Lowest energy at 4 flux quanta per cell in a hexagonal lattice with plane group p3m1

A spinless charge in the infinite plane has H = (−i∇ − A)² + V, with

V = 0.1 C₁ − 0.1 C₂ + 0.1 C₃
C₁ = cos x + cos y + cos(x − y)
C₂ = sin x − sin y − sin(x − y)
C₃ = cos 2x + cos 2y + cos(2x − 2y)

The coordinates are the phases bᵢ·r of the cell's reciprocal basis, so ∇² = ∂x² + ∂x∂y + ∂y², with energies in units of ħ²b₁²/2m. Reciprocal vectors G = (h, j) have integer entries, and |G|² = h² + hj + j². Lengths are in units of 1/b₁. The field B = curl A is uniform, and B times the cell's area is 2π × 4. Bound the bottom E₀ of the spectrum.

Bounds are rounded outwards (lower ones down, upper ones up) unless marked ≈, and the factors exp(−X/2) and √(1 − exp(−X)) below are rounded up. Percentages come from the printed numbers.

The cell's area is 4π²/√0.75, so B ≈ 0.5513289, and without V the Landau levels are (2n + 1)B. Term by term V ≥ −(0.1×3 + 0.1×3 + 0.1×3) = −0.9, and subdividing the cell proves V ≥ v = −0.56. Hence E₀ ≥ B + v ≥ −0.009. By the diamagnetic inequality, E₀ is also at least its value with no field, which plane waves put above −0.038. To mix the two, let K = (−i∇ − A)² ≥ B and write H = 0.7K + (0.3K + V). The bracket is at least the bottom of −0.3∇² + V, which plane waves put above −0.138. So E₀ ≥ 0.7B − 0.138 ≥ 0.247, better than either.

Let P project on the lowest Landau level. It turns a wave exp(iG·r) into exp(−X/2) times a unitary, with X = |G|²/2B. These are the waves of V and V²:

wave | G² | sum of coefficients' sizes ≤ | X | exp(−X/2) ≤
C₁ | 1 | 3 | 0.907 | 0.636
C₂ | 1 | 3 | 0.907 | 0.636
C₃ | 4 | 3 | 3.628 | 0.164
C₄ = cos(2x − y) + cos(x − 2y) + cos(x + y) | 3 | 3 | 2.72 | 0.257
C₅ = sin 2x − sin 2y − sin(2x − 2y) | 4 | 3 | 3.628 | 0.164
C₆ = cos(3x − 2y) + cos(3x − y) + cos(2x − 3y) + cos(2x + y) + cos(x − 3y) + cos(x + 2y) | 7 | 6 | 6.35 | 0.042
C₇ = sin(3x − 2y) − sin(3x − y) + sin(2x − 3y) − sin(2x + y) − sin(x − 3y) + sin(x + 2y) | 7 | 6 | 6.35 | 0.042
C₈ = cos 3x + cos 3y + cos(3x − 3y) | 9 | 3 | 8.16 | 0.017
C₉ = sin 3x − sin 3y − sin(3x − 3y) | 9 | 3 | 8.16 | 0.017
C₁₀ = cos(4x − 2y) + cos(2x − 4y) + cos(2x + 2y) | 12 | 3 | 10.9 | 0.005
C₁₁ = cos 4x + cos 4y + cos(4x − 4y) | 16 | 3 | 14.5 | 0.001

So ‖PVP‖ ≤ 0.3×0.636 + 0.3×0.636 + 0.3×0.164 = 0.4308. Each wave leaks out of the level with amplitude √(1 − exp(−X)), so the squared coupling to higher levels is at most (0.3×0.773 + 0.3×0.773 + 0.3×0.987)² ≤ 0.578. It's also at most ‖PV²P‖, and
V² = 0.045 + 0.01 C₁ + 0.03 C₂ + 0.01 C₃ + 0.04 C₄ − 0.01 C₅ + 0.01 C₆ − 0.01 C₇ + 0.01 C₈ − 0.01 C₉ + 0.01 C₁₀ + 0.005 C₁₁
makes that at most 0.045 + 0.03×0.636 + 0.09×0.636 + 0.03×0.164 + 0.12×0.257 + 0.03×0.164 + 0.06×0.042 + 0.06×0.042 + 0.03×0.017 + 0.03×0.017 + 0.03×0.005 + 0.015×0.001 ≤ 0.169. The two blocks of H are at least B − 0.4308 ≥ 0.1205 and 3B + v ≥ 1.0939. The 2×2 matrix with that diagonal and squared coupling 0.169 gives E₀ ≥ −0.030, which is no improvement. From above, the level's Gaussian state damps each wave by exp(−X). Centred at (2/3, 4/3)π, where C₁ ≈ −1.50, C₂ ≈ 2.60 and C₃ ≈ −1.50, it gives E₀ ≤ 0.382.

The unitaries for (1, 0) and (0, 1) commute up to exp(±2πi × 1/4), so they reduce to 4×4 clock and shift matrices, times phases exp(iθ₁) and exp(iθ₂). Now let P keep N levels. At each θ, Ritz's method gives an upper bound. Any E < (2N + 1)B + v is a lower one if no eigenvalue falls below it on subtracting [PV²P − (PVP)²]/[(2N + 1)B + v − E] (Schur). The best state's energy is stationary in θ, so a grid of half-spacing δ misses it by at most ½Σ|V(G)|(|h| + |j|)²δ² ≈ 1.62δ², an allowance that the lower bounds include.

N | (2N + 1)B + v | E₀ ≥ | E₀ ≤ | width/(B − E₀) | allowance for θ | time
1 | 1.09 | 0.315 | 0.376 | 30% | 0.00034 | 1.7 s
2 | 2.20 | 0.342 | 0.358 | 7.9% | 0.00034 | 1.5 s
4 | 4.40 | 0.3474 | 0.3501 | 1.3% | 3.8×10⁻⁵ | 1.8 s
8 | 8.81 | 0.34808 | 0.34820 | 0.059% | 3.8×10⁻⁵ | 3.3 s
20 | 22.04 | 0.348089 | 0.348129 | 0.020% | 3.8×10⁻⁵ | 11 s

So 0.348089 ≤ E₀ ≤ 0.348129, and the lattice lowers the energy by between 0.203199 and 0.203240. The lowest level's upper bound alone finds 86% of the proved 0.203199. At other fields:

flux quanta | B | E₀ | B − E₀
0 | 0 | [−0.038, −0.037] | [0.037, 0.038]
2 | 0.2757 | [0.143, 0.144] | [0.131, 0.133]
4 | 0.5513289 | [0.348089, 0.348129] | [0.203199, 0.203240]
8 | 1.1027 | [0.800, 0.802] | [0.300, 0.303]